Raising a lower bound with T1 and T2 operators, a few at a time: one C=N bond and one unpaired electron of the radical [N]=CCl with its N–C bond stretched to 1.60 Å

The radical CHClN (SMILES [N]=CCl), with its N–C bond stretched from 1.20 to 1.60 Å. It lies in the xy plane. We keep 5 electrons in 5 localized ROHF/cc-pVDZ orbitals of the doublet, and freeze the other 26. Filled in the mean field: 1 = σ(N–C), 2 = πz(N–C). Half filled: 3 = p(N). Empty: 4 = πz*(N–C), 5 = σ*(N–C).

Let a_p and b_p remove an up and a down electron from orbital p, and E_pq = a_p†a_q + b_p†b_q. Then H = Σ h_pq E_pq + ½ Σ (pq|rs) (E_pq E_rs − δ_qr E_ps) is defined by these rounded integrals, with h_pq = h_qp and (pq|rs) = (qp|rs) = (rs|pq). Any others are set to zero. That can drop small repulsion integrals, apart from their mean field, which we add to h. With that and the rounding, this H is only a model of the active space. Energies are in millihartree.
h11 = −2895, h22 = −2292, h33 = −2440, h44 = −2021, h55 = −2189, h15 = −227, h24 = −246
(11|11) = 681, (11|22) = 494, (11|33) = 505, (11|44) = 487, (11|55) = 630, (22|22) = 472, (22|33) = 483, (22|44) = 450, (22|55) = 497, (33|33) = 679, (33|44) = 422, (33|55) = 542, (44|44) = 488, (44|55) = 496, (55|55) = 640
(12|12) = 47, (13|13) = 31, (14|14) = 25, (15|15) = 172, (23|23) = 21, (24|24) = 153, (25|25) = 26, (34|34) = 14, (35|35) = 29, (45|45) = 33
(11|15) = 3, (11|24) = 13, (22|15) = 47, (22|24) = 64, (33|15) = 146, (33|24) = 154, (44|15) = −18, (44|24) = −14, (55|15) = 43, (55|24) = 45
(12|14) = −10, (12|25) = 3, (12|45) = 35, (13|35) = 25, (14|25) = 23, (14|45) = −11, (15|24) = 128, (23|34) = 16

E₀ is the lowest energy of this finite-basis H for N↑ = 3 up and N↓ = 2 down electrons. Write u_p = a_p†a_p and d_p = b_p†b_p for the occupations. ⟨H⟩ is linear in the moments, the expectation values of normal-ordered products, which make up the reduced density matrices (RDMs). As H is real, we can take the state to be real, so that a product and its adjoint have the same moment. Minimizing ⟨H⟩ over all values of the moments that meet a chosen set of necessary conditions is a semidefinite program, and gives a lower bound (the variational 2-RDM method, or bootstrap).

The N-representability conditions that we impose are:
- Sum rules: ⟨(N↑ − 3)X⟩ = ⟨(N↓ − 2)X⟩ = 0, where X is 1, a_p†a_q or b_p†b_q.
- The square O†O has ⟨O†O⟩ ≥ 0 for every real combination O of the operators in a chosen basis, so that their moment matrix ⟨A†B⟩ is positive semidefinite. It has a block for each way of changing N↑ and N↓: a†a (with b†b and 1), a†b, b†a, aa, ba, bb, a†a†, a†b†, b†b†, a, b, a† and b†. Complete blocks give the P (pair), Q (hole pair) and G (particle–hole) conditions.

For a cubic operator O, the three-body terms cancel in the anticommutator {O†, O} = O†O + OO†, which we take as its square. So ⟨{O†, O}⟩ ≥ 0 is one more condition on the same moments (Erdahl). Cubic operators in the basis get blocks of their own, with entries ⟨{A†, B}⟩. The blocks are a†aa (with b†ba), b†bb (with a†ba), a†bb and b†aa, which if complete give the T2 condition, and aaa, baa, bba and bbb, which give T1.

This H is small enough to diagonalize, so we do that first. To make a trial state, we take the main kets of the exact lowest state, and optimize and round their amplitudes. This trial state, which we don't normalize, gives an upper bound. In its kets, pq creates the singlet pair a_p†b_q† + a_q†b_p†, pp creates a_p†b_p†, and a lone p creates a_p†.
ψ = 500|11 22 3⟩ − 140|11 44 3⟩ + 78|11 34 2⟩ − 50|22 55 3⟩ − 26|13 22 5⟩ + 25|12 45 3⟩ + 24|44 55 3⟩ − 21|15 24 3⟩ − 12|11 55 3⟩ + 10|13 44 5⟩ − 9|34 55 2⟩ − 7|22 44 3⟩ − 5|15 23 4⟩ − 4|15 44 3⟩ + 3|13 24 5⟩
Its energy is U ≈ −7955.241, and its correlation energy, counted from its first ket, is 100. The orbitals hold 1.95, 1.80, 1.00, 0.20 and 0.05 electrons. By the gap we mean U minus the lower bound, and by a gain or loss a rise or fall of the lower bound. We also use E₀ to judge our progress and decide when to stop.

We start with every linear and quadratic operator in the basis. The bound is then −7960.40.

At each step we look for single operators or small groups that would rule out the current minimizer, and shortlist them, mainly by cheap estimates that use ψ. We try each candidate by solving again, and keep the one that raises the bound most per operator. Those that we show or work through are picked afterwards: the winner, and a sample that favours large gains and violations. Choices are made before rounding, and ties or very near ties are broken arbitrarily. Gains, losses and computed bounds follow from the rounded gaps, so a very small gain or loss shows as zero. Moments, matrix entries, weights and other diagnostics are each rounded from unrounded values, so they can disagree in the last digits, or show as zero when small. Numbers are computed in floating point unless they are called proved. Proved bounds are rounded outwards, and the windows between them come from the printed numbers, as do percentages. By the minimizer we mean the optimal moments, taken near their analytic centre if they aren't unique.

The dual solution is a certificate: it writes ⟨H⟩ as the bound plus nonnegative terms, such as weighted squares. A term's slack is its value in ψ, so the slacks add up to the gap and show where the bound, or ψ, falls short. In a tight certificate, an operator's square can therefore have a large weight only if the operator nearly annihilates ψ. A certificate's split into squares isn't unique, so squares that we quote in different places can come from different splits. In tables, O combines the new operators, and perhaps some already in the basis, so that its square has a negative average at the minimizer.

Step 1. The gap is 5.16. We try 17 candidates, and show 6.
Terms with most slack, taking at most one from each block: the square of b1†b5 + 0.99 a1†a5 + 0.9 b2†b4 + 1 + … with weight 178 has 1.3.
The off-diagonal moments that lower the minimizer's energy most, relative to ψ, are ⟨a1†b1†b5a5⟩ = −0.115 (−0.102 in ψ; coefficient 344 in ⟨H⟩, counting every term with this moment), ⟨b2†b4⟩ = −0.129 (−0.138 in ψ; coefficient −492 in ⟨H⟩) and ⟨a2†b1†b5a4⟩ = −0.080 (−0.073 in ψ; coefficient 256 in ⟨H⟩).
add | O | ⟨{O†, O}⟩ | in ψ | gain
b1a3a1, b3a5a1, b5a5a3 | b3a5a1 + 0.3 b5a5a3 + 0.03 b1a3a1 | −0.0060 | 0.00032 | 0.39
b1a5a1 | b1a5a1 | −0.00078 | 0.00066 | 0.02
b3a5a1, b5a5a3 | b3a5a1 + 0.4 b5a5a3 | −0.0058 | 0.00053 | 0.33
b3b1a1, b5b1a3 | b5b1a3 + 0.4 b3b1a1 | −0.0055 | 0.00080 | 0.31
b5b1a1 | b5b1a1 | −0.00018 | 0.00066 | 0.00
b4b2a4 | b4b2a4 | −0.00033 | 0.00066 | 0.01
We keep b3a5a1 and b5a5a3.

Step 2. The gap is 4.83. We try 47 candidates, and show 4.
Gains from some candidates: b1†b4a2, b1†b2a4, b5†b4a2, b5†b2a4 and b5†b4a4 → 0.54; a2†b2b1, a2†b4b1, a3†b5b3, a4†b4b1 and a5†b5b1 → 0.38; a2†b2b1, a3†b5b3 and a5†b5b1 → 0.20; b3b1a1 and b5b1a3 → 0.21.
A larger group can help where its members can't. So when progress is slow, we may also add many of a block's operators at once, and repeatedly drop those that the certificate needs least. Of the groups along the way that are small enough for one step (never over 14) and keep over 15% of the gain that the pruning starts with, we take the one that gains most per operator. Blocks that are hardly violated or lack fewer than four operators are left out. A dash means that the operators added gain too little to be worth pruning, or that pruning left no such group. In blocks a†aa and b†bb the pruning starts from only 64 of the missing operators.
block | lowest eigenvalue if complete | missing operators | gain from all | group left by pruning | its gain | per operator
a†aa | −0.011 | 175 | 4.27 | u1a5, u2a1, a2†a4a1, u5a1, d1a1, b1†b2a4, d4a1, b5†b4a2, b5†b2a4, b5†b4a4, b5†b1a5 | 0.50 | 0.045
b†bb | −0.011 | 175 | 4.27 | u1b1, a1†b1a5, a2†b1a4, u3b5, a4†b5a2, u4b1, a5†b5a1, a5†b4a2, a5†b2a4, a5†b4a4, d2b1, b4†b5b2, d5b1 | 0.39 | 0.030
a†bb | −0.0064 | 50 | 1.55 | a2†b2b1, a3†b5b3, a4†b2b1, a4†b4b1, a5†b5b1 | 0.33 | 0.066
b†aa | −0.0049 | 50 | 1.47 | b1†a4a1, b1†a5a1, b1†a4a2, b1†a5a2, b2†a4a1, b2†a5a1, b2†a4a2, b2†a5a2, b2†a5a4, b3†a3a1, b3†a3a2, b4†a5a4, b5†a4a1, b5†a5a4 | 0.59 | 0.042
baa | −0.0067 | 48 | 2.70 | b2a2a1, b5a2a1, b1a4a1, b4a4a1, b2a5a1, b4a5a1, b2a4a2, b4a4a2, b4a5a2, b1a5a4, b2a5a4, b4a5a4 | 1.51 | 0.13
bba | −0.0078 | 50 | 2.82 | b2b1a1, b4b1a1, b5b1a1, b5b2a1, b5b4a1, b5b1a2, b4b2a2, b2b1a4, b5b1a4, b4b2a4, b2b1a5, b4b1a5, b5b2a5, b5b4a5 | 1.70 | 0.12
We keep b2a2a1, b5a2a1, b1a4a1, b4a4a1, b2a5a1, b4a5a1, b2a4a2, b4a4a2, b4a5a2, b1a5a4, b2a5a4 and b4a5a4.

Step 3. The gap is 3.32. We try 29 candidates, and show 4.
Slack in each block or other part of the certificate, leaving out any that rounds to zero: a†a 1.67, a†b 0.62, b†a 0.10, ba 0.23, bb 0.10, a†a† 0.05, a†b† 0.23, baa 0.32.
Terms with most slack: the square of a1†a5 + 0.63 b1†b5 + 0.44 a2†a4 + 0.55 + … with weight 465 has 0.9; the square of a2†b5 − 0.3 a1†b4 − 0.09 a4†b1 − 0.07 a2†b1 + … with weight 99 has 0.20.
Off the diagonal, the energy is lowered most by ⟨a2†b1†b5a4⟩ = −0.081 (−0.073 in ψ; coefficient 256 in ⟨H⟩), ⟨a1†b2†b4a5⟩ = −0.093 (−0.087 in ψ; coefficient 256 in ⟨H⟩) and ⟨u3b1†b5⟩ = −0.004 (0.000 in ψ; coefficient 292 in ⟨H⟩).
Gains from some candidates: b1a3a1 → 0.14; b3a5a3 → 0.07; b5a5a4 → 0.05; b5b2a4, b5b4a4 and b5b1a5 → 0.13.
We again add many operators at once and prune them. In blocks a†aa and b†bb the pruning starts from only 64 of the missing operators.
block | lowest eigenvalue if complete | missing operators | gain from all | group left by pruning | its gain | per operator
a†aa | −0.0058 | 175 | 2.76 | u2a5, u3a5, u4a5, b1†b4a2, b1†b2a4, d1a5, d2a5, d4a5, b5†b4a2, b5†b4a4, d5a5 | 0.21 | 0.019
b†bb | −0.0060 | 175 | 2.76 | u1b1, u1b5, a1†b3a3, u2b5, a3†b3a1, u3b5, u4b1, u4b5, a5†b2a4, a5†b4a4, u5b5, d1b5, d2b1, b2†b4b1 | 0.13 | 0.009
a†bb | −0.0044 | 50 | 0.70 | a2†b2b1, a2†b4b1, a2†b5b4, a3†b5b3, a4†b4b1, a4†b5b2, a4†b5b4, a5†b5b1, a5†b4b2 | 0.43 | 0.048
b†aa | −0.0032 | 50 | 0.52 | b1†a5a1, b2†a2a1, b2†a4a1, b2†a5a2, b2†a5a4, b3†a3a1, b3†a5a3, b4†a4a1, b4†a5a4, b5†a5a1 | 0.32 | 0.032
baa | −0.0038 | 36 | 1.19 | b4a2a1, b5a4a1, b1a5a1, b5a5a1, b1a5a2, b5a5a2, b5a5a4 | 0.65 | 0.093
bba | −0.0036 | 50 | 1.45 | b2b1a1, b4b1a1, b5b2a1, b5b4a1, b3b2a2, b4b2a2, b3b2a3, b4b2a3, b4b2a4, b2b1a5, b4b1a5, b5b4a5 | 0.49 | 0.041
We keep b1a3a1, which takes three electrons from σ(N–C) and p(N).

Step 4. The gap is 3.18. We try 48 candidates, and show 13.
(a) The minimizer has ⟨d3⟩ = 0.031 (0.024 in ψ) and ⟨u4⟩ = 0.107 (0.100 in ψ). For A = b3a4a3,
⟨{A†, A}⟩ = 1 − ⟨u3⟩ − ⟨u4⟩ − ⟨d3⟩ + ⟨u3u4⟩ + ⟨u3d3⟩ + ⟨u4d3⟩ = −0.0019
So O = A has ⟨{O†, O}⟩ = −0.0019, against 0 in ψ.
Adding b3a4a3 gains 0.07.
(b) The minimizer has ⟨u1u2⟩ = 0.894 (0.899 in ψ). For A = b4a2a1, B = b4a5a2, C = b2a2a1 and D = b4a5a4,
⟨{A†, A}⟩ = 1 − ⟨u1⟩ − ⟨u2⟩ − ⟨d4⟩ + ⟨u1u2⟩ + ⟨u1d4⟩ + ⟨u2d4⟩ = 0.02146
⟨{A†, B}⟩ = ⟨a1†a5⟩ − ⟨u2a1†a5⟩ − ⟨d4a1†a5⟩ = −0.0129, ⟨{B†, B}⟩ = 1 − ⟨u2⟩ − ⟨u5⟩ − ⟨d4⟩ + ⟨u2u5⟩ + ⟨u2d4⟩ + ⟨u5d4⟩ = 0.0158
⟨{A†, C}⟩ = −⟨b2†b4⟩ + ⟨u1b2†b4⟩ + ⟨u2b2†b4⟩ = −0.1336, ⟨{B†, C}⟩ = −⟨a1†b2†b4a5⟩ = 0.0924, ⟨{C†, C}⟩ = 1 − ⟨u1⟩ − ⟨u2⟩ − ⟨d2⟩ + ⟨u1u2⟩ + ⟨u1d2⟩ + ⟨u2d2⟩ = 0.848
⟨{A†, D}⟩ = ⟨a1†a2†a5a4⟩ = 0.031, ⟨{B†, D}⟩ = −⟨a2†a4⟩ + ⟨u5a2†a4⟩ + ⟨d4a2†a4⟩ = −0.002, ⟨{C†, D}⟩ = 0, ⟨{D†, D}⟩ = 1 − ⟨u4⟩ − ⟨u5⟩ − ⟨d4⟩ + ⟨u4u5⟩ + ⟨u4d4⟩ + ⟨u5d4⟩ = 0.85
So O = A − 0.3B + 0.2C − 0.04D has ⟨{O†, O}⟩ = −0.0012, against 0.0014 in ψ.
Adding b4a2a1 gains 0.01.
(c) The minimizer has ⟨u5⟩ = 0.0310 (0.0289 in ψ) and ⟨a4†b2†b1a5⟩ = −0.0057 (−0.0028 in ψ; coefficient 70 in ⟨H⟩). For A = b1a5a1, B = b2a4a1 and C = b4a2a1,
⟨{A†, A}⟩ = 1 − ⟨u1⟩ − ⟨u5⟩ − ⟨d1⟩ + ⟨u1u5⟩ + ⟨u1d1⟩ + ⟨u5d1⟩ = 0
⟨{A†, B}⟩ = ⟨a4†b2†b1a5⟩ = −0.0057, ⟨{B†, B}⟩ = 1 − ⟨u1⟩ − ⟨u4⟩ − ⟨d2⟩ + ⟨u1u4⟩ + ⟨u1d2⟩ + ⟨u4d2⟩ = 0.016
⟨{A†, C}⟩ = ⟨a2†b4†b1a5⟩ = −0.002, ⟨{B†, C}⟩ = ⟨a2†b4†b2a4⟩ = 0.00, ⟨{C†, C}⟩ = 1 − ⟨u1⟩ − ⟨u2⟩ − ⟨d4⟩ + ⟨u1u2⟩ + ⟨u1d4⟩ + ⟨u2d4⟩ = 0.02
So O = A + 0.3B + 0.04C has ⟨{O†, O}⟩ = −0.0021, against 0.00031 in ψ.
Adding b4a2a1, b2a4a1 and b1a5a1 gains 0.20, and separately they gain 0.01, 0.00 and 0.01.
Gains from other candidates: a4†b1a5 and b4†b5b1 → 0.01; b5a4a2 → 0.01; b1a5a2 → 0.06; b5a5a4 → 0.05; b5b1a1, b4b1a2 and b4b1a4 → 0.05; b5b1a1 and b5b1a5 → 0.02; b2b1a2 and b5b1a5 → 0.08; b5b4a2 and b5b1a5 → 0.05; b4b3a3 and b4b2a4 → 0.03; b4b1a4 and b5b1a5 → 0.08.
We keep b3a4a3, which takes three electrons from p(N) and πz*(N–C).

Step 5. The gap is 3.11. We try 48 candidates, and show 8.
The minimizer has ⟨d3⟩ = 0.030 (0.024 in ψ) and ⟨u5⟩ = 0.0309 (0.0289 in ψ). For A = b3a5a1, B = b5a5a3, C = b1a5a3 and D = b1a3a1,
⟨{A†, A}⟩ = 1 − ⟨u1⟩ − ⟨u5⟩ − ⟨d3⟩ + ⟨u1u5⟩ + ⟨u1d3⟩ + ⟨u5d3⟩ = 0.006471
⟨{A†, B}⟩ = ⟨a1†b3†b5a3⟩ = −0.01438, ⟨{B†, B}⟩ = 1 − ⟨u3⟩ − ⟨u5⟩ − ⟨d5⟩ + ⟨u3u5⟩ + ⟨u3d5⟩ + ⟨u5d5⟩ = 0.03515
⟨{A†, C}⟩ = ⟨a1†b3†b1a3⟩ = 0.00429, ⟨{B†, C}⟩ = −⟨b1†b5⟩ + ⟨u3b1†b5⟩ + ⟨u5b1†b5⟩ = −0.0104, ⟨{C†, C}⟩ = 1 − ⟨u3⟩ − ⟨u5⟩ − ⟨d1⟩ + ⟨u3u5⟩ + ⟨u3d1⟩ + ⟨u5d1⟩ = 0.0122
⟨{A†, D}⟩ = ⟨a3†b1†b3a5⟩ = −0.06241, ⟨{B†, D}⟩ = −⟨a1†b1†b5a5⟩ = 0.1060, ⟨{C†, D}⟩ = ⟨a1†a5⟩ − ⟨u3a1†a5⟩ − ⟨d1a1†a5⟩ = −0.0632, ⟨{D†, D}⟩ = 1 − ⟨u1⟩ − ⟨u3⟩ − ⟨d1⟩ + ⟨u1u3⟩ + ⟨u1d1⟩ + ⟨u3d1⟩ = 0.937
So O = A + 0.33B + 0.1C + 0.04D has ⟨{O†, O}⟩ = −0.00010, against 0.00055 in ψ.
Adding b1a5a3 gains 0.00.
Other candidates:
add | O | ⟨{O†, O}⟩ | in ψ | gain
a4†b1a5, b2†b5b1, b4†b5b1 | b4†b5b1 + 0.5 a4†b1a5 − 0.3 b2†b5b1 | −0.0016 | 0.0017 | 0.02
b4a2a1 | b4a5a2 − 0.9 b4a2a1 + 0.83 b4a4a1 | −0.00074 | 0.00039 | 0.01
b5a3a1 | b3a5a1 + 0.3 b5a5a3 + 0.2 b5a3a1 + 0.03 b1a3a1 | −0.00026 | 0.00053 | 0.01
b2a4a1, b1a5a1 | b1a5a1 + 0.3 b2a4a1 | −0.0019 | 0.00023 | 0.15
b5a4a1 | b4a5a1 + 0.7 b2a4a2 − 0.6 b5a4a1 | −0.0016 | 0.00061 | 0.06
b5a5a2 | b5a2a1 + b4a4a2 + 0.7 b2a5a1 − 0.2 b5a5a2 | −0.0011 | 0.0012 | 0.04
b5b1a1, b5b1a5 | b5b1a1 + b5b1a5 | −0.0016 | 0.0013 | 0.06
We keep b2a4a1 and b1a5a1.

Step 6. The gap is 2.956. We try 47 candidates, and show 8.
The minimizer has ⟨d5⟩ = 0.0225 (0.0211 in ψ) and ⟨d1d5⟩ = 0.0017 (0.0026 in ψ). For A = b5b1a1 and B = b5b2a2,
⟨{A†, A}⟩ = 1 − ⟨u1⟩ − ⟨d1⟩ − ⟨d5⟩ + ⟨u1d1⟩ + ⟨u1d5⟩ + ⟨d1d5⟩ = −0.00008
⟨{A†, B}⟩ = ⟨a1†b1†b2a2⟩ = 0.0067, ⟨{B†, B}⟩ = 1 − ⟨u2⟩ − ⟨d2⟩ − ⟨d5⟩ + ⟨u2d2⟩ + ⟨u2d5⟩ + ⟨d2d5⟩ = 0.080
So O = A − 0.1B has ⟨{O†, O}⟩ = −0.00062, against 0.00034 in ψ.
Adding b5b1a1 and b5b2a2 gains 0.011, and separately they gain 0.000 and 0.000.
Other candidates:
add | O | ⟨{O†, O}⟩ | in ψ | gain
a2†b2b1, a3†b5b3, a4†b4b1, a5†b5b1 | a5†b5b1 − 0.6 a2†b2b1 + 0.1 a4†b4b1 − 0.07 a3†b5b3 | −0.0016 | 0.0012 | 0.051
b1†a5a1, b2†a5a2, b3†a3a1 | b1†a5a1 + 0.5 b2†a5a2 − 0.07 b3†a3a1 | −0.0011 | 0.00046 | 0.024
b4a2a1, b2a5a2 | b4a2a1 + 0.2 b2a5a2 + 0.16 b2a2a1 | −0.0011 | 0.0010 | 0.084
b3a3a2 | b2a4a2 + 0.7 b3a3a2 − 0.4 b5a2a1 | −0.0023 | 0.00019 | 0.064
b3a5a3 | b3a5a3 + 0.4 b2a5a4 − 0.06 b4a5a4 | −0.0010 | 0.00041 | 0.067
b5b1a1, b4b1a2, b4b1a4, b5b1a5 | b5b1a5 + 0.8 b5b1a1 + 0.2 b4b1a2 − 0.2 b4b1a4 | −0.0032 | 0.00015 | 0.327
b4b3a3, b4b2a4 | b4b3a3 + 0.4 b4b2a4 | −0.0014 | 0.00011 | 0.028
We keep b5b1a1, b4b1a2, b4b1a4 and b5b1a5.

Step 7. The gap is 2.629. We try 31 candidates, and show 7.
The minimizer has ⟨u5⟩ = 0.0313 (0.0289 in ψ) and ⟨d5⟩ = 0.0234 (0.0211 in ψ). For A = b5a5a1 and B = b4a5a2,
⟨{A†, A}⟩ = 1 − ⟨u1⟩ − ⟨u5⟩ − ⟨d5⟩ + ⟨u1u5⟩ + ⟨u1d5⟩ + ⟨u5d5⟩ = −0.0007
⟨{A†, B}⟩ = ⟨a1†b5†b4a2⟩ = −0.0037, ⟨{B†, B}⟩ = 1 − ⟨u2⟩ − ⟨u5⟩ − ⟨d4⟩ + ⟨u2u5⟩ + ⟨u2d4⟩ + ⟨u5d4⟩ = 0.015
So O = A + 0.2B has ⟨{O†, O}⟩ = −0.0016, against 0.00003 in ψ.
Adding b5a5a1 gains 0.076.
Other candidates:
add | O | ⟨{O†, O}⟩ | in ψ | gain
b1†a5a3, b2†a4a3, b4†a3a2 | b2†a4a3 − 0.4 b1†a5a3 + 0.27 b4†a3a2 | −0.0014 | 0.0019 | 0.027
b4a2a1 | b4a2a1 + 0.8 b1a5a1 + 0.16 b2a2a1 | −0.0020 | 0.00094 | 0.096
b5a4a1 | b4a5a1 − 0.6 b5a4a1 − 0.4 b2a5a1 | −0.0022 | 0.0010 | 0.111
b3a3a2 | b3a4a3 − 0.9 b3a3a2 | −0.0025 | 0 | 0.075
b2a5a2 | b1a5a1 + 0.5 b2a4a1 + 0.1 b2a5a2 − 0.08 b4a4a1 − 0.02 b2a2a1 | −0.000052 | 0.000086 | 0.008
b3b1a3 | b5b1a1 + 0.3 b3b1a3 + 0.2 b4b1a2 − 0.1 b4b1a4 | −0.00023 | 0.00016 | 0.019
We keep b5a4a1, which takes three electrons from σ(N–C), πz*(N–C) and σ*(N–C). Since b5a4a1 takes an electron from the nearly empty σ*(N–C), and its adjoint puts an electron into the nearly full σ(N–C), both nearly annihilate ψ, and its square averages to only 0.016 there. The new certificate has b5a4a1 in the square of b3a4a3 − 0.82 b4a5a1 + 0.64 b2a5a1 + 0.62 b5a4a1 + 0.39 b4a4a2 + …, with weight 46, and its cross terms with b5a4a1 supply 23 of the coefficient 70 of ⟨a1†b5†b4a2⟩ in ⟨H⟩.

Step 8. The gap is 2.518. We try 30 candidates, and show 7.
The minimizer has ⟨d1d2⟩ = 0.850 (0.857 in ψ) and ⟨u4⟩ = 0.105 (0.100 in ψ). For A = b2b1a4 and B = b5b2a2,
⟨{A†, A}⟩ = 1 − ⟨u4⟩ − ⟨d1⟩ − ⟨d2⟩ + ⟨u4d1⟩ + ⟨u4d2⟩ + ⟨d1d2⟩ = 0.0013
⟨{A†, B}⟩ = −⟨a2†b5†b1a4⟩ = −0.0156, ⟨{B†, B}⟩ = 1 − ⟨u2⟩ − ⟨d2⟩ − ⟨d5⟩ + ⟨u2d2⟩ + ⟨u2d5⟩ + ⟨d2d5⟩ = 0.082
So O = A + 0.2B has ⟨{O†, O}⟩ = −0.0017, against 0.0010 in ψ.
Adding b5b2a2 and b2b1a4 gains 0.108, and separately they gain 0.000 and 0.051.
Other candidates:
add | O | ⟨{O†, O}⟩ | in ψ | gain
b1†b3a3 | b1†b3a3 | −0.00057 | 0 | 0.002
b4a2a1 | b4a2a1 − 0.3 b2a4a1 + 0.16 b2a2a1 | −0.0021 | 0.00045 | 0.082
b1a5a2, b5a5a4 | b2a5a1 + 0.5 b1a5a2 + 0.3 b1a4a1 − 0.3 b5a4a1 + 0.07 b5a5a4 | −0.0017 | 0.00042 | 0.204
b1a5a3 | b3a5a1 + 0.3 b5a5a3 + 0.1 b1a5a3 + 0.04 b1a3a1 | −0.00016 | 0.00047 | 0.011
b3a5a3 | b3a5a3 | −0.0011 | 0 | 0.036
b5b2a2, b3b1a3, b2b1a4 | b2b1a4 + 0.3 b3b1a3 + 0.2 b5b2a2 | −0.0023 | 0.0010 | 0.165
We keep b1a5a2 and b5a5a4.

Step 9. The gap is 2.314. We try 30 candidates, and show 7.
Slack by part: a†a 1.27, a†b 0.30, b†a 0.08, ba 0.20, bb 0.04, a†a† 0.04, a†b† 0.10, baa 0.24, bba 0.04.
Terms with most slack: the square of a1†a5 + 0.55 b1†b5 + 0.42 b2†b4 + 0.45 + … with weight 502 has 0.9.
Off the diagonal, the energy is lowered most by ⟨b1†b2†b5b4⟩ = 0.045 (0.037 in ψ; coefficient −210 in ⟨H⟩), ⟨a2†b1†b5a4⟩ = −0.077 (−0.073 in ψ; coefficient 256 in ⟨H⟩), ⟨a1†a2†a5a4⟩ = 0.036 (0.030 in ψ; coefficient −210 in ⟨H⟩) and ⟨a2†a4⟩ = 0.0408 (0.0388 in ψ; coefficient −492 in ⟨H⟩).
Gains from some candidates: a1†b3a3 → 0.025; a3†b4b3, a4†b4b2 and a5†b5b2 → 0.022; b4a2a1 → 0.099; b3a3a2 → 0.021; b3a4a2 → 0.028; b3a5a3 → 0.057; b5b2a2, b2b1a4 and b5b4a4 → 0.182.
We again add many operators at once and prune them. In blocks a†aa and b†bb the pruning starts from only 64 of the missing operators.
block | lowest eigenvalue if complete | missing operators | gain from all | group left by pruning | its gain | per operator
a†aa | −0.0049 | 175 | 1.761 | – | – | –
b†bb | −0.0046 | 175 | 1.750 | a1†b3a3, a4†b5a2, a5†b2a2, a5†b4a2, b5†b4b2 | 0.067 | 0.013
a†bb | −0.0035 | 50 | 0.343 | a2†b2b1, a2†b4b1, a2†b5b4, a3†b5b3, a4†b4b1, a4†b5b2, a4†b5b4, a5†b5b1 | 0.186 | 0.023
b†aa | −0.0023 | 50 | 0.283 | b1†a5a1, b2†a5a2, b2†a5a4, b3†a3a1, b4†a5a4 | 0.116 | 0.023
baa | −0.0030 | 29 | 0.629 | b4a2a1, b5a5a1, b5a5a2 | 0.201 | 0.067
bba | −0.0027 | 46 | 0.781 | b2b1a1, b4b1a1, b5b2a1, b5b4a1, b5b1a2, b4b2a2, b5b2a2, b2b1a4, b5b1a4, b4b2a4, b2b1a5, b4b1a5, b5b2a5, b5b4a5 | 0.358 | 0.026
We keep b4a2a1, which takes three electrons from σ(N–C), πz(N–C) and πz*(N–C).

Step 10. The gap is 2.215. We try 41 candidates, and show 6.
Gains from some candidates: b1†a5a1, b2†a5a2 and b3†a3a1 → 0.126; b5a5a1 → 0.034; b5a5a2 → 0.040; b4b2a1 → 0.031; b4b2a1, b5b2a2 and b2b1a4 → 0.149; b4b2a1 and b2b1a4 → 0.117.
We again add many operators at once and prune them. In blocks a†aa and b†bb the pruning starts from only 64 of the missing operators.
block | lowest eigenvalue if complete | missing operators | gain from all | group left by pruning | its gain | per operator
a†aa | −0.0041 | 175 | 1.662 | u1a4, a1†a5a2, u2a4, u3a4, d1a2, b1†b5a2, d1a4, b2†b4a2, d2a4, b2†b4a4, b4†b2a2, d4a4 | 0.066 | 0.0055
b†bb | −0.0034 | 175 | 1.651 | – | – | –
a†bb | −0.0031 | 50 | 0.388 | a1†b2b1, a1†b4b1, a1†b5b2, a1†b5b4, a2†b4b2, a3†b3b2, a3†b4b3, a4†b4b2, a5†b2b1, a5†b4b1, a5†b5b2, a5†b5b4 | 0.176 | 0.015
b†aa | −0.0022 | 50 | 0.288 | b1†a5a1, b2†a5a2, b3†a3a1 | 0.126 | 0.042
baa | −0.0019 | 28 | 0.530 | b5a5a1, b5a5a2 | 0.102 | 0.051
bba | −0.0022 | 46 | 0.717 | b4b1a1, b5b2a1, b5b4a1, b5b1a2, b4b2a2, b5b2a2, b2b1a4, b5b1a4, b4b2a4, b2b1a5, b4b1a5, b5b2a5, b5b4a5 | 0.355 | 0.027
We keep b4b2a1 and b2b1a4.

Step 11. The gap is 2.098. We try 47 candidates, and show 13.
(a) The minimizer has ⟨u4⟩ = 0.1033 (0.1004 in ψ) and ⟨u5⟩ = 0.0307 (0.0289 in ψ). For A = b2a5a4, B = b5a4a2 and C = b4a5a4,
⟨{A†, A}⟩ = 1 − ⟨u4⟩ − ⟨u5⟩ − ⟨d2⟩ + ⟨u4u5⟩ + ⟨u4d2⟩ + ⟨u5d2⟩ = 0.0234
⟨{A†, B}⟩ = −⟨a2†b5†b2a5⟩ = 0.00441, ⟨{B†, B}⟩ = 1 − ⟨u2⟩ − ⟨u4⟩ − ⟨d5⟩ + ⟨u2u4⟩ + ⟨u2d5⟩ + ⟨u4d5⟩ = 0.0040
⟨{A†, C}⟩ = −⟨b2†b4⟩ + ⟨u4b2†b4⟩ + ⟨u5b2†b4⟩ = 0.1306, ⟨{B†, C}⟩ = −⟨a2†b5†b4a5⟩ = 0.0010, ⟨{C†, C}⟩ = 1 − ⟨u4⟩ − ⟨u5⟩ − ⟨d4⟩ + ⟨u4u5⟩ + ⟨u4d4⟩ + ⟨u5d4⟩ = 0.852
So O = A − 0.9B − 0.15C has ⟨{O†, O}⟩ = −0.0010, against 0.00044 in ψ.
Adding b5a4a2 gains 0.041.
(b) The minimizer has ⟨u4⟩ = 0.1033 (0.1004 in ψ) and ⟨u5⟩ = 0.0307 (0.0289 in ψ). For A = b1a5a4, B = b5a2a1, C = b5a5a2 and D = b5a5a4,
⟨{A†, A}⟩ = 1 − ⟨u4⟩ − ⟨u5⟩ − ⟨d1⟩ + ⟨u4u5⟩ + ⟨u4d1⟩ + ⟨u5d1⟩ = 0.00409
⟨{A†, B}⟩ = 0, ⟨{B†, B}⟩ = 1 − ⟨u1⟩ − ⟨u2⟩ − ⟨d5⟩ + ⟨u1u2⟩ + ⟨u1d5⟩ + ⟨u2d5⟩ = 0.0037
⟨{A†, C}⟩ = ⟨a2†b5†b1a4⟩ = 0.0158, ⟨{B†, C}⟩ = ⟨a1†a5⟩ − ⟨u2a1†a5⟩ − ⟨d5a1†a5⟩ = 0.0077, ⟨{C†, C}⟩ = 1 − ⟨u2⟩ − ⟨u5⟩ − ⟨d5⟩ + ⟨u2u5⟩ + ⟨u2d5⟩ + ⟨u5d5⟩ = 0.077
⟨{A†, D}⟩ = −⟨b1†b5⟩ + ⟨u4b1†b5⟩ + ⟨u5b1†b5⟩ = −0.0041, ⟨{B†, D}⟩ = ⟨a1†a2†a5a4⟩ = 0.036, ⟨{C†, D}⟩ = −⟨a2†a4⟩ + ⟨u5a2†a4⟩ + ⟨d5a2†a4⟩ = −0.035, ⟨{D†, D}⟩ = 1 − ⟨u4⟩ − ⟨u5⟩ − ⟨d5⟩ + ⟨u4u5⟩ + ⟨u4d5⟩ + ⟨u5d5⟩ = 0.87
So O = A + 0.9B − 0.3C − 0.05D has ⟨{O†, O}⟩ = −0.0013, against 0.00045 in ψ.
Adding b5a5a2 gains 0.054.
Gains from other candidates: a2†b2b1, a3†b5b3 and a5†b5b1 → 0.008; b1†a5a1, b2†a5a2 and b3†a3a1 → 0.080; b1a2a1 → 0.015; b5a3a1 and b1a5a3 → 0.060; b2a3a2 → 0.010; b4a4a3 → 0.021; b3a5a3 → 0.024; b4b1a1, b5b2a1 and b4b1a5 → 0.001; b4b1a1, b5b2a1 and b5b4a5 → 0.001; b5b2a2 → 0.032; b5b2a2 and b5b4a4 → 0.082.
We keep b5a5a2, which takes three electrons from πz(N–C) and σ*(N–C).

Step 12. The gap is 2.044. We try 30 candidates, and show 6.
add | O | ⟨{O†, O}⟩ | in ψ | gain
b1a2a1 | b5a4a1 + 0.4 b2a5a1 + 0.3 b5a5a2 + 0.05 b1a2a1 − 0.03 b5a5a4 | −0.00051 | 0.00026 | 0.035
b3a3a2 | b3a3a2 + 0.7 b2a4a2 | −0.00088 | 0.00032 | 0.028
b5a4a2 | b2a5a4 − 0.9 b5a4a2 − 0.15 b4a5a4 | −0.00067 | 0.00044 | 0.040
b5b2a2, b5b4a2 | b5b4a2 − 0.8 b4b1a2 + 0.6 b4b1a4 − 0.3 b5b2a2 | −0.0020 | 0.0013 | 0.110
b5b2a2, b5b4a2, b5b4a4 | b4b1a2 + 0.7 b5b2a2 − 0.7 b5b4a2 − 0.6 b4b1a4 + 0.1 b5b4a4 | −0.0031 | 0.0014 | 0.188
b5b2a4 | b5b1a1 + 0.5 b4b1a2 − 0.34 b4b1a4 − 0.3 b5b2a4 | −0.00021 | 0.00079 | 0.027
We keep b5b2a2, b5b4a2 and b5b4a4. To see why b5b2a2 and b5b4a4 go together, note that (b5b2a2)†|11 44 3⟩ = (b5b4a4)†|11 22 3⟩. These kets have amplitudes −140 and 500 in ψ, so they cancel in the adjoint of b5b2a2 + 0.28 b5b4a4. Its square averages to 0.0066 in ψ, against 0.076 for b5b2a2 alone. The new certificate has b5b4a4 in the square of b5b2a2 + 0.9 b4b1a2 + 0.87 b2b1a4 − 0.75 b5b4a2 + 0.16 b5b4a4 + …, with weight 37, and its cross terms with b5b4a4 supply −8.7 of the coefficient −28 of ⟨d4a2†a4⟩ in ⟨H⟩.

Step 13. The gap is 1.856. We try 28 candidates, and show 7.
add | O | ⟨{O†, O}⟩ | in ψ | gain
a1†b3a3 | a1†b3a3 | −0.00027 | 0 | 0.001
b1†a5a1, b2†a5a2, b3†a3a1 | b1†a5a1 + 0.5 b2†a5a2 − 0.07 b3†a3a1 | −0.0011 | 0.00046 | 0.084
b1a2a1 | b4a5a1 + 0.4 b5a4a1 + 0.3 b2a5a1 + 0.3 b5a5a2 + 0.05 b1a2a1 | −0.00029 | 0.00013 | 0.025
b3a3a2 | b3a3a2 − 0.7 b3a4a3 | −0.0022 | 0 | 0.077
b5a4a2 | b2a5a4 − 0.8 b1a5a1 − 0.8 b5a4a2 − 0.16 b4a5a4 − 0.1 b2a4a1 | −0.00024 | 0.00025 | 0.012
b3a5a3 | b3a5a3 + 0.8 b2a5a4 − 0.13 b4a5a4 + 0.1 b4a4a1 | −0.0016 | 0.00051 | 0.048
b5b3a3 | b5b1a5 + 0.5 b5b4a2 + 0.4 b5b3a3 + 0.3 b5b1a1 | −0.000092 | 0.000054 | 0.010
We keep b3a3a2, which takes three electrons from πz(N–C) and p(N). The new certificate has b3a3a2 in the square of b5a4a1 − 0.94 b3a3a2 + 0.94 b3a4a3 + 0.87 b2a5a1 + …, with weight 26, and its cross terms with b3a3a2 supply 46 of the coefficient 276 of ⟨u3a2†a4⟩ in ⟨H⟩.

Steps 14 to 17, showing only what we keep:
step | gap | add | O | ⟨{O†, O}⟩ | in ψ | gain
14 | 1.779 | b2b1a2 | b4b1a2 + 0.8 b5b2a2 + 0.15 b2b1a2 + 0.15 b5b4a4 | −0.00087 | 0.00043 | 0.048
15 | 1.731 | b3a4a2, b4a4a3 | b3a4a2 + 0.6 b4a4a3 − 0.1 b5a5a3 | −0.00076 | 0.00063 | 0.057
16 | 1.674 | b1a2a1 | b4a5a1 + 0.4 b5a4a1 + 0.3 b2a5a1 + 0.3 b5a5a2 + 0.05 b1a2a1 | −0.00026 | 0.00013 | 0.028
17 | 1.646 | b4b2a5 | b5b4a2 − 0.9 b2b1a4 + 0.73 b4b1a4 + 0.2 b4b2a5 + 0.15 b2b1a2 + 0.04 b5b4a4 | −0.00051 | 0.00010 | 0.031

Step 18. The gap is 1.615. We try 37 candidates, and show 7.
Slack by part: a†a 0.82, a†b 0.30, b†a 0.11, ba 0.19, a†b† 0.05, baa 0.11, bba 0.04.
Terms with most slack: the square of a1†a5 + 0.98 b1†b5 + 0.39 a2†a4 + 0.48 + … with weight 405 has 0.70.
Off the diagonal, the energy is lowered most by ⟨a1†a2†a5a4⟩ = 0.036 (0.030 in ψ; coefficient −210 in ⟨H⟩), ⟨b2†b4⟩ = −0.1352 (−0.1377 in ψ; coefficient −492 in ⟨H⟩) and ⟨b1†b2†b5b4⟩ = 0.042 (0.037 in ψ; coefficient −210 in ⟨H⟩).
Gains from some candidates: b5†b3a3 → 0.005; b1†a5a1, b2†a5a2 and b3†a3a1 → 0.029; b5a3a1 and b1a5a3 → 0.045; b2a3a2 → 0.016; b2a3a2 and b1a5a3 → 0.024; b3b1a1, b5b1a3 and b5b3a5 → 0.001; b5b2a4 → 0.022.
We again add many operators at once and prune them. In blocks a†aa and b†bb the pruning starts from only 64 of the missing operators.
block | lowest eigenvalue if complete | missing operators | gain from all | group left by pruning | its gain | per operator
a†aa | −0.0031 | 175 | 1.077 | b1†b3a1, b1†b5a3, b1†b3a5, b2†b3a2, b2†b4a3, b2†b3a4, d3a3, b5†b3a5 | 0.030 | 0.0038
b†bb | −0.0028 | 175 | 1.060 | – | – | –
a†bb | −0.0017 | 50 | 0.222 | a2†b2b1, a3†b3b1, a3†b5b3, a4†b2b1, a4†b4b1, a4†b5b4, a5†b5b1 | 0.129 | 0.018
b†aa | −0.0011 | 50 | 0.187 | b1†a5a1, b2†a5a2, b2†a5a4, b3†a3a1, b4†a5a4 | 0.082 | 0.016
baa | −0.0017 | 23 | 0.169 | b5a3a1, b2a3a2, b5a4a2, b1a5a3 | 0.097 | 0.024
bba | −0.0019 | 39 | 0.198 | b3b1a1, b5b3a1, b3b2a2, b5b1a3, b4b3a4, b3b1a5, b5b3a5 | 0.103 | 0.015
We keep b5a3a1, b2a3a2, b5a4a2 and b1a5a3.

At steps 1, 4 and 15 we also tried adding many operators at once and pruning them, but got no better small group. With 42 operators added, the bound is −7956.759 and the gap is 1.518. We stop here, after trying two more steps and undoing them, because they gain little per operator. The first one's best candidate, a2†b2b1, a3†b5b3, a4†b2b1, a4†b4b1, a4†b5b4 and a5†b5b1, found by adding many operators at once and pruning them, would gain 0.115, which is only 0.019 per operator.

Gains from completing one block: a†aa → 0.980; b†bb → 0.967; a†bb → 0.184; b†aa → 0.143; aaa → 0.000; baa → 0.072; bba → 0.168; bbb → 0.000.
Completing every cubic block would leave a gap of 0.374.

To see which of the first 17 choices still matter, we take each out of the final basis in turn:
operators | gain when added | loss if removed now
b3a5a1, b5a5a3 | 0.33 | 0.195
b2a2a1, b5a2a1, b1a4a1, b4a4a1, b2a5a1, b4a5a1, b2a4a2, b4a4a2, b4a5a2, b1a5a4, b2a5a4, b4a5a4 | 1.51 | 1.59
b1a3a1 | 0.14 | 0.109
b3a4a3 | 0.07 | 0.064
b2a4a1, b1a5a1 | 0.15 | 0.055
b5b1a1, b4b1a2, b4b1a4, b5b1a5 | 0.327 | 0.757
b5a4a1 | 0.111 | 0.103
b1a5a2, b5a5a4 | 0.204 | 0.317
b4a2a1 | 0.099 | 0.042
b4b2a1, b2b1a4 | 0.117 | 0.210
b5a5a2 | 0.054 | 0.050
b5b2a2, b5b4a2, b5b4a4 | 0.188 | 0.202
b3a3a2 | 0.077 | 0.102
b2b1a2 | 0.048 | 0.028
b3a4a2, b4a4a3 | 0.057 | 0.061
b1a2a1 | 0.028 | 0.048
b4b2a5 | 0.031 | 0.028

Call an orbital full if it holds over 1.5 electrons in ψ, empty if under 0.5, and otherwise half-full. This is what the bound loses when a whole class of operators is taken out of the basis, leaving aside the constant and any linear operators:
takes electrons from | puts them into | operators | loss
full, full, full | – | 3 | 0.115
empty, full, full | – | 13 | 1.80
full, full, half-full | – | 2 | 0.138
empty, full, half-full | – | 4 | 0.221
empty, empty, full | – | 13 | 1.73
full, half-full, half-full | – | 1 | 0.102
empty, half-full, half-full | – | 1 | 0.064
empty, empty, half-full | – | 2 | 0.190
empty, empty, empty | – | 3 | 0.567

The sum-of-squares certificate for the conditions that we chose, rounded to rational numbers and verified in exact arithmetic, proves E₀ ≥ −7956.760. These are some of its main squares:
weight | operator | slack
150 | b3a5a1 + 0.33 b5a5a3 − 0.32 b4a4a3 + 0.13 b5a3a1 + … | 0.02
113 | b5a4a1 + 0.79 b1a5a4 − 0.29 b1a5a2 + 0.27 b3a4a3 + … | 0.01
102 | b2a5a1 + 0.62 b1a5a2 + 0.45 b3a3a2 + 0.32 b1a4a1 + … | 0.004
66 | b4b1a2 + 0.84 b2b1a4 + 0.8 b5b2a2 − 0.53 b4b2a1 + … | 0.04
61 | b2a5a4 + 0.68 b4a5a2 + 0.64 b4a4a1 − 0.44 b5a4a2 + … | 0.03
35 | b3a4a2 + 0.77 b4a4a3 − 0.19 b5a3a1 − 0.19 b1a5a3 + … | 0.02
Since b5a3a1 takes an electron from the nearly empty σ*(N–C), and its adjoint puts an electron into the nearly full σ(N–C), both nearly annihilate ψ, and its square averages to only 0.0079 there.

With the trial state, we have proved −7956.760 ≤ E₀ ≤ −7955.240, a window of 1.520, or 1.5% of ψ's correlation energy. Our earlier diagonalization gave E₀ ≈ −7955.280, so the lower bound is off by 1.480 and the upper by 0.040.